Is Seidl's plan optimal for three electrons with a softened Coulomb repulsion?

On a continuous line, the unit cells from x = 0 to 11 have constant densities ρ = A 0.1, B 0.1, C 0.1, D 0.15, E 0.25, F 0.45, G 0.9, H 0.45, J 0.25, K 0.15, L 0.1. Pairs at distance d repel with w = 1/√(d² + 9). V is the least mean repulsion of any plan, a joint distribution of the 3 positions with density ρ.

Bounds on V are rounded outwards (lower ones down, upper ones up), and percentages come from the printed numbers. Numbers after “at least” are rounded down, and those after “within” up, as is the constant κ.

With ∫xρ = 18.4 and ∫x²ρ = 127.600, the mean d² of a pair is at most (127.600 − 338.56/3) ≈ 14.75, which would need a fixed centre of mass. As w is falling and convex in d², V ≥ 0.615.

The running totals of ρ are 0.1, 0.2, 0.3, 0.45, 0.7, 1.15, 2.05, 2.5, 2.75, 2.9, 3. Seidl's plan puts particles where they reach t, t + 1 and t + 2, for t uniform in (0, 1), moving linearly through
t | positions | repulsion, at the unrounded positions
0 | 0, 5.67, 6.94 | 0.595
0.05 | 0.5, 5.78, 7 | 0.613
0.1 | 1, 5.89, 7.11 | 0.630
0.15 | 1.5, 6, 7.22 | 0.648
0.2 | 2, 6.06, 7.33 | 0.668
0.3 | 3, 6.17, 7.56 | 0.715
0.45 | 4, 6.33, 7.89 | 0.763
0.5 | 4.2, 6.39, 8 | 0.769
0.7 | 5, 6.61, 8.8 | 0.769
0.75 | 5.11, 6.67, 9 | 0.763
0.9 | 5.44, 6.83, 10 | 0.715
1 | 5.67, 6.94, 11 | 0.668
Integrating over t gives V ≤ 0.7163348. The plan would be optimal if w were convex in d, but w is concave below d ≈ 2.12. The tangent at d = 3.82 stays under w down to 0, and using it on that stretch makes w convex and gives V ≥ 0.6970912. The two differ because neighbours come within 1.23.

A plan on cell centres becomes a continuous one, with the same distances, when all particles slide together across their cells. This one gives V ≤ 0.7190:
probability | cells | d | repulsion, rounded
0.05 | AGG | 6, 6, 0 | 0.1491 + 0.1491 + 0.3333 = 0.6315
0.05 | AGH | 6, 7, 1 | 0.1491 + 0.1313 + 0.3162 = 0.5966
0.1 | BGH | 5, 6, 1 | 0.1715 + 0.1491 + 0.3162 = 0.6368
0.1 | CGH | 4, 5, 1 | 0.2000 + 0.1715 + 0.3162 = 0.6877
0.15 | DGH | 3, 4, 1 | 0.2357 + 0.2000 + 0.3162 = 0.7519
0.05 | EGH | 2, 3, 1 | 0.2774 + 0.2357 + 0.3162 = 0.8293
0.2 | EGJ | 2, 4, 2 | 0.2774 + 0.2000 + 0.2774 = 0.7548
0.05 | FFJ | 0, 3, 3 | 0.3333 + 0.2357 + 0.2357 = 0.8047
0.1 | FFK | 0, 4, 4 | 0.3333 + 0.2000 + 0.2000 = 0.7333
0.05 | FGK | 1, 4, 3 | 0.3162 + 0.2000 + 0.2357 = 0.7519
0.1 | FGL | 1, 5, 4 | 0.3162 + 0.1715 + 0.2000 = 0.6877

For a lower bound, take any plan and round each coordinate up or down at random, independently and without bias, to a mesh of spacing h. That adds a variance of h²/6 on average, so if w″ ≤ κ the repulsion rises by at most κh²/6 for each pair, or κh²/2 in all. Here w″ peaks at d² = 13.5, and κ = 0.0075 suffices. Whatever the plan, each cell's weight goes equally to its ends, giving node occupations m. So for any potential u on the nodes, the rounded plan costs at least the mesh bound, Σmu + min(repulsion − Σu), minimized over all their configurations. For h = 1, with an optimal u rounded:
x = 0, 1, 2, 3, 4, 5, 6, 7, 8, 9, 10, 11: m = 0.05, 0.1, 0.1, 0.125, 0.2, 0.35, 0.675, 0.675, 0.35, 0.2, 0.125, 0.05; u = 0, 0.0367, 0.0828, 0.1398, 0.2112, 0.2858, 0.3318, 0.3291, 0.2763, 0.1989, 0.1343, 0.0762
Rounded down, Σmu is 0.77488 and the minimum is −0.06468, with particles at 5, 7 and 11.

Finer meshes, with upper bounds from sliding plans across cells of side h (the best of which stands for V in gap/V), give
h | nodes | mesh bound | κh²/2, rounded up | V ≥ | V ≤ | gap/V | time
1 | 12 | 0.7102 | 0.0038 | 0.7064 | 0.7190 | 1.8% | 0.02 s
1/2 | 23 | 0.7127 | 0.0010 | 0.7117 | 0.7155 | 0.53% | 0.01 s
1/4 | 45 | 0.71376 | 0.00024 | 0.71352 | 0.71435 | 0.12% | 0.03 s
1/8 | 89 | 0.713974 | 0.000059 | 0.713915 | 0.714125 | 0.029% | 0.08 s
1/16 | 177 | 0.714029 | 0.000015 | 0.714014 | 0.714066 | 0.0073% | 0.4 s
1/32 | 353 | 0.7140430 | 0.0000037 | 0.7140393 | 0.7140520 | 0.0018% | 3 s

In the finest mesh plan, particles can coincide, and the centre of mass has variance 0.73, against 0.98 in Seidl's. A particle's mean distance to its nearest neighbour, by its cell, is (uncertified)
cell | A | B | C | D | E | F | G | H | J | K | L
Seidl's plan | 5.28 | 4.49 | 3.61 | 2.75 | 1.97 | 1.37 | 1.49 | 1.37 | 1.97 | 2.75 | 3.61
mesh plan | 5.49 | 4.70 | 4.37 | 3.19 | 1.92 | 0.79 | 1.09 | 1.07 | 2.18 | 3.54 | 3.85

The best of these bounds are 0.7140393 ≤ V ≤ 0.7140520, so Seidl's plan is too high by at least 0.31%. Changing the range in w = 1/√(d² + s), and taking the better of the mesh h = 1/16 and the bounds from Seidl's plan:
s | V ≥ | V ≤ | Seidl's plan | which is
1 | 1.109968 | 1.110014 | 1.110014 | within 0.0042%, but not proved optimal
4 | 0.884294 | 0.884359 | 0.884359 | within 0.0074%, but not proved optimal
25 | 0.50391 | 0.50394 | 0.50807 | too high by at least 0.81%
81 | 0.31068 | 0.31069 | 0.31283 | too high by at least 0.68%